A two-electron quantum dot, between two solvable couplings

Two electrons in ℝ² have H = ½(p₁² + p₂² + r₁² + r₂²) + V in oscillator units, with V = 10/r at distance r. In effective atomic units that is ω = 1/100. E is the lowest level with relative angular momentum 0 (a singlet) and an unexcited centre of mass.

Bounds are rounded outwards (lower ones down, upper ones up), and λ's fraction of the way between the solvable couplings is rounded down. Relative errors come from the printed numbers.

Write the state as f(r) times the free exp(−r²/4). On f, H = 2 + K + V, and means ⟨…⟩ have the weight r exp(−r²/2). Here Krᵏ = k rᵏ − k² rᵏ⁻². With V = λ/r and ε = E − 2, f = Σcₖrᵏ needs k²cₖ = λcₖ₋₁ + (k − 2 − ε)cₖ₋₂, with c₀ = 1.

To end at degree 5 the series needs ε = 5, and then c₁ = λ, c₂ = −5/4 + (1/4)λ², c₃ = −(7/12)λ + (1/36)λ³, c₄ = 15/64 − (1/12)λ² + (1/576)λ⁴, c₅ = (269/4800)λ − (1/180)λ³ + (1/14400)λ⁵ and c₆ = −5/768 + (223/57600)λ² − (7/34560)λ⁴ + (1/518400)λ⁶. The largest zero of c₆, λ ≈ 8.97924, gives the nodeless ground state f ≈ 1 + 8.979r + 18.91r² + 14.87r³ + 4.801r⁴ + 0.5347r⁵.

To end at degree 6 the series needs ε = 6, and then c₁ = λ, c₂ = −3/2 + (1/4)λ², c₃ = −(13/18)λ + (1/36)λ³, c₄ = 3/8 − (31/288)λ² + (1/576)λ⁴, c₅ = (61/600)λ − (11/1440)λ³ + (1/14400)λ⁵, c₆ = −1/48 + (1141/129600)λ² − (1/3240)λ⁴ + (1/518400)λ⁶ and c₇ = −(1/400)λ + (2131/6350400)λ³ − (1/129600)λ⁵ + (1/25401600)λ⁷. The largest zero of c₇, λ ≈ 11.7165, gives likewise f ≈ 1 + 11.72r + 32.82r² + 36.22r³ + 18.32r⁴ + 4.238r⁵ + 0.3617r⁶.

ε(λ) is concave, being a minimum of linear functions, and λ = 10 lies at least 0.37291 of the way from 8.97924 to 11.7165, so ε ≥ 5 + 0.37291 ≥ 5.372. The two exact states, used as trial states, give the tangents 5 + 1.02076 × 0.38267 ≤ 5.3907 and 6 − 1.7165 × 0.34994 ≤ 5.3994, whose slopes are their means of 1/r. The chord can be rescaled. Give the first problem 0.64 of the relative kinetic energy and 0.566 of the trap, and the second the rest. They use 8.97924(0.64³ × 0.566)^¼ + 11.7165(0.36³ × 0.434)^¼ ≈ 9.9926 of λ, so ε ≥ 6√(0.64 × 0.566) + 7√(0.36 × 0.434) − 1 ≥ 5.3780.

At λ = 10 itself, take ε = 5.371, the best from a scan, and stop at degree 6, working with exact coefficients and rounding only for display:
f ≈ 1 + 10r + 23.65725r² + 21.429r³ + 8.4089r⁴ + 1.3312r⁵ + 0.049547r⁶
(K + V − 5.371)f ≈ 0.001581r⁵ + 0.03116r⁶.
Both are positive, so Barta gives ε ≥ 5.371.
With 5.455 and degree 5:
f ≈ 1 + 10r + 23.63625r² + 21.3125r³ + 8.2164r⁴ + 1.1937r⁵
(K + V − 5.455)f ≈ −0.01824r⁴ − 0.5431r⁵.
Their signs differ everywhere, so the mean energy is lower and ε ≤ 5.455.

⟨Krᵏ⟩ = 0 and ⟨r⟩ = μ = √(π/2) ≈ 1.253314 give ⟨r²⟩ = 2, ⟨r³⟩ = 3μ, ⟨r⁴⟩ = 8, ⟨r⁵⟩ = 15μ, ⟨r⁶⟩ = 48, ⟨r⁷⟩ = 105μ and ⟨r⁸⟩ = 384, and so on. So Barta's unrounded f has ⟨f²⟩ ≈ 221673, mean 5.371 + 0.01253266 and variance 5.066×10⁻⁵. The series ends at degree 7 with one change of sign at λ ≈ 9.583, where the second level is therefore at least 7, and it rises with λ, so Temple subtracts 5.066×10⁻⁵/(7 − 5.38353266).

Against the estimate ε ≈ 5.38350408 from 14 powers:
method | ε | relative error
chord | ≥ 5.372 | 0.21%
rescaled chord | ≥ 5.3780 | 0.10%
series of degree 6 | ≥ 5.371 | 0.23%
Temple | ≥ 5.3835013 | 5.2×10⁻⁵%
better tangent | ≤ 5.3907 | 0.13%
series of degree 5 | ≤ 5.455 | 1.3%
mean of Barta's f | ≤ 5.383533 | 0.00054%
Hence 7.3835013 ≤ E ≤ 7.383533.